Barta's bound for the XY model on a ring of 4 linked triangles

For 12 spins 1/2, H = Σ (−SᵢˣSⱼˣ − SᵢʸSⱼʸ) over 16 bonds: 1–2, 1–3, 1–12, 2–3, 3–4, 4–5, 4–6, 5–6, 6–7, 7–8, 7–9, 8–9, 9–10, 10–11, 10–12, 11–12. Bound the lowest energy E with total Sᶻ = 0, and the step from E to the lowest energy with Sᶻ = 1.

Bounds are rounded outwards (lower ones down, upper ones up) unless marked “about”, and the stars' minima are rounded down. Errors and the step's range come from the printed bounds.

Every exchange element is −1/2, though the graph has odd loops, so E ≥ min Hψ/ψ for any ψ > 0 on the 924 configurations with 6 spins down. If a counts antiparallel bonds, ψ = 1 has Hψ/ψ = −0.5a. As a is at most 12 and averages 16×2×6×6/(12×11) = 96/11, −6 ≤ E ≤ −4.363.

Take ψ = tᵃ with t = 1.19. Exchanging an antiparallel bond's spins adds −½t^(the change in a) to the diagonal energy. The worst configuration at each a:
a | configurations | down spins of the worst | Hψ/ψ
12 | 38 | {1,3,5,7,9,11} | −½(4 + 8t⁻¹) ≥ −5.362
11 | 128 | {1,3,5,7,9,10} | −½(2t + 4 + 5t⁻¹) ≥ −5.291
10 | 204 | {1,2,5,6,9,10} | −½(4t + 6) ≥ −5.380
9 | 176 | {1,3,4,5,9,10} | −½(2t² + 4t + 2 + t⁻¹) ≥ −5.217
8 | 132 | {2,3,4,5,9,10} | −½(4t² + 4t) ≥ −5.213
7 | 112 | {1,2,3,6,7,9} | −½(t⁴ + 2t² + 2t + 1 + t⁻¹) ≥ −4.529
6 | 88 | {1,2,3,6,7,8} | −½(t⁴ + 2t² + 2t + 1) ≥ −4.109
5 | 32 | {1,2,3,4,6,7} | −½(t⁴ + t² + 3t) ≥ −3.496
4 | 10 | {1,2,3,7,8,9} | −½(4t⁴) ≥ −4.011
2 | 4 | {1…6} | −½(2t⁴) ≥ −2.006
So E ≥ −5.380. Raising t worsens the row a = 10, and lowering it a = 12. Numerically, those values of a hold 33% and 12% of the true state's weight.

For comparison, a star of d bonds with Sᶻ = m has its lowest level at −Δ/4 − ½√((d+1)²/4 + (Δ² − 1)m²) if |m| ≤ (d − 1)/2, where Δ = 0 is the zz coupling. Its polarized states, at Δd/4, lie higher. H is half the sum of the stars of 2 and 3 bonds around every site, with the minima −½√(1.5² − 1×0.5²) and −4/4, so E ≥ ½(−4×0.708 − 8×1) = −5.416.

The eigenvector certifies −4.87442 ≤ E ≤ −4.87441. Barta's and Rayleigh's bounds, each optimized, with parameters counted after symmetry and errors relative to that upper end:
  tᵃ (1 parameter): −5.373 (10%) and −4.777 (2.0%)
  a factor per bond (3 parameters): −5.359 (9.9%) and −4.827 (0.97%)
  + pairs at distance 2 (5 parameters): −5.047 (3.5%) and −4.8649 (0.20%)
  + all pairs (10 parameters): −4.915 (0.83%) and −4.87381 (0.012%)
Rayleigh's best t is about 1.279, and at its unrounded value Barta's bound is about −5.8.

With 5 spins down, such functions give [−4.81, −4.7483]. So by them alone the step lies between −4.81 + 4.87381 = 0.06381 and −4.7483 + 4.915 = 0.1667. That sector's eigenvector certifies [−4.75081, −4.75080], and the two eigenvectors narrow the difference to [0.1236, 0.12362].